Local-energy lower bounds in the Pᵉ sector of charges −1, −1, +2 with masses 3, 1, 2

Particles 1, 2 and 3 have charges −1, −1, +2 and masses 3, 1, 2, and move in continuous space. With ħ = 1,
H = p₁²/6 + p₂²/2 + p₃²/4 − 2/r₁ − 2/r₂ + 1/r₁₂,
where r₁ and r₂ are measured from particle 3 and p₃ = −p₁ − p₂.
The Pᵉ sector has L = 1 and even parity. It has no s orbitals, so its continuum starts at E∞ = −0.6, the 2p energy of the pair (1, 3), whose reduced mass is 1.2. Bound the bottom E₁ of its spectrum from below without knowing any higher level, with gaps relative to the binding energy B = E∞ − E₁.

Bounds and the final range are rounded outwards (lower ends down, upper ends up). Gaps come from the printed numbers.

Barta's inequality. Every function of the sector with L_z = 1 is A times a function of r₁, r₂, r₁₂, with wⱼ = xⱼ + iyⱼ and A = w₁z₂ − z₁w₂. Take φ = N exp(−S) with N = A, which needn't be normalizable. Writing ψ = φf gives ⟨H⟩ = ∫ |φ|² Σᵢ|∇ᵢf|²/(2mᵢ) + ⟨Hφ/φ⟩, so E₁ is at least the infimum of the local energy Hφ/φ = V + Σᵢ(ΔᵢS − |∇ᵢS|² + 2∇ᵢS·∇ᵢN/N)/(2mᵢ), as the kinetic energy annihilates N. The poles of the potential V cancel if S's slope in each distance is exactly that pair's reduced mass times its attraction, divided by 1 plus the order of N's zero where that pair meets, here 1.2 × 2/2, (2/3) × 2/2 and −0.75 × 1/2. That gives S₀ = 1.2r₁ + (2/3)r₂ − 0.375r₁₂ and, with θᵢ the angle at particle i,
Hφ/φ = −493/480 + 0.15 cos θ₁ + 0.25 cos θ₂ − 0.4 cos θ₃.
This is least on a straight line, since a stationary triangle would need all three cosines' coefficients to share a strict sign. With particle 1, 2 or 3 in the middle it is −637/480, −733/480 or −109/480, so E₁ ≥ −733/480. Dropping the repulsion and p₃² gives −2, which is worse. From above, 140 Hylleraas terms give E₁ ≤ −0.70871, which sets the scale B ≈ 0.1087.

Cubic corrections. Take S = S₀ + P/(ℓ² + r₁² + r₂²) with ℓ = 3, where the cubic P leaves those slopes unchanged wherever two particles meet. Hφ/φ is concave in P, so the best P solves a convex problem. Its terms were dropped one at a time, always the one least missed on a sample of triangles. The table admits them in the reverse order, and gives the best bound so far:
term added | E₁ ≥ | gap/B
r₁(r₂² − r₁₂²) | −733/480 | 7.5
r₂² | −1.459 | 6.9
[r₁r₂(r₁ + r₂ − r₁₂) + r₁₂(r₁² + r₂²)/2] | −1.432 | 6.7
r₂³ | −1.337 | 5.8
r₂(r₁² − r₁₂²) | −1.185 | 4.4
r₁³ | −1.146 | 4.0
r₁₂³ | −0.922 | 2.0
r₁² | −0.877 | 1.5
r₁₂² | −0.855 | 1.3
r₁₂(r₁² − r₂²) | −0.855 | 1.3
With all the terms, ℓ = 0.9 gives −0.907, ℓ = 7 gives −0.859 and ℓ = 20 gives −1.105.

Certificates. Clearing denominators turns Hφ/φ − E into a polynomial of degree 11, and its Bernstein coefficients are checked to be nonnegative on boxes of size and shape that cover all triangles, however large. With P's coefficients rounded, which can cost a little,
P = 1.3r₂² − 0.42r₂³ − 0.22r₁(r₂² − r₁₂²) − 0.38r₂(r₁² − r₁₂²) + 0.29[r₁r₂(r₁ + r₂ − r₁₂) + r₁₂(r₁² + r₂²)/2] proves E₁ ≥ −1.191;
P = 1.1r₂² − 0.61r₁³ − 0.75r₂³ − 0.39r₁₂³ − 0.53r₁(r₂² − r₁₂²) − 0.73r₂(r₁² − r₁₂²) + 0.91[r₁r₂(r₁ + r₂ − r₁₂) + r₁₂(r₁² + r₂²)/2] proves E₁ ≥ −0.932;
P = 1.48r₁² + 1.3r₂² + 0.489r₁₂² − 0.56r₁³ − 0.521r₂³ − 0.227r₁₂³ − 0.362r₁(r₂² − r₁₂²) − 0.496r₂(r₁² − r₁₂²) + 0.451[r₁r₂(r₁ + r₂ − r₁₂) + r₁₂(r₁² + r₂²)/2] proves E₁ ≥ −0.857. On a few triangles, the local energy of S₀ compares as follows with that for the last P, whose three parts use the unrounded slopes:
r₁, r₂, r₁₂ | Hφ/φ for S₀ | S's three slopes | V | terms linear in S | quadratic term | Hφ/φ
1, 2, 1 | −1.33 | 1.26, 0.599, −0.144 | −2.00 | 2.56 | −1.29 | −0.73
1, 5, 4 | −1.33 | 1.21, 0.187, 0.178 | −2.15 | 2.21 | −0.73 | −0.67
1, 5, 6 | −0.23 | 1.25, 0.252, 0.170 | −2.23 | 2.24 | −0.67 | −0.66
2, 1, 1 | −1.53 | 1.11, 0.716, −0.163 | −2.00 | 2.60 | −1.38 | −0.78
2, 3, 4 | −0.61 | 1.11, 0.496, 0.122 | −1.417 | 1.306 | −0.724 | −0.835
2, 10, 10 | −0.81 | 1.21, 0.0494, 0.243 | −1.10 | 1.06 | −0.67 | −0.71
3, 4, 5 | −0.74 | 0.967, 0.373, 0.178 | −0.97 | 0.76 | −0.60 | −0.81
5, 2, 4 | −1.23 | 0.669, 0.684, 0.0845 | −1.150 | 1.256 | −0.691 | −0.585

What holds the cubic bound down at ℓ = 3. The dual optimum (uncertified) is a distribution over the triangles where Hφ/φ is least. Each row merges nearby triangles and shows the heaviest:
weight | r₁, r₂, r₁₂
65% | 2.08, 3.47, 4.27
17% | infinitely large, as 1.00 : 1.00 : ≈ 0 (flat)
7% | ≈ 0, 3.13, 3.13 (flat)
7% | 1.50, 1.50, ≈ 0 (flat)
3% | 3.08, ≈ 0, 3.08 (flat)
1% | all others

Higher degrees. Take S = S₀ + P/(ℓ² + r₁² + r₂²)ⁿ, with P of degree 2n + 1 and ℓ from a coarse scan:
n | coefficients | ℓ | E₁ ≥ | gap/B | seconds
1 | 10 | 3 | −0.855 | 1.3 | 0.7
2 | 40 | 3 | −0.7198 | 0.10 | 6
3 | 98 | 3 | −0.70997 | 0.012 | 40
So −0.70997 ≤ E₁ ≤ −0.70871. The binding energy lies between 0.10871 and 0.10997.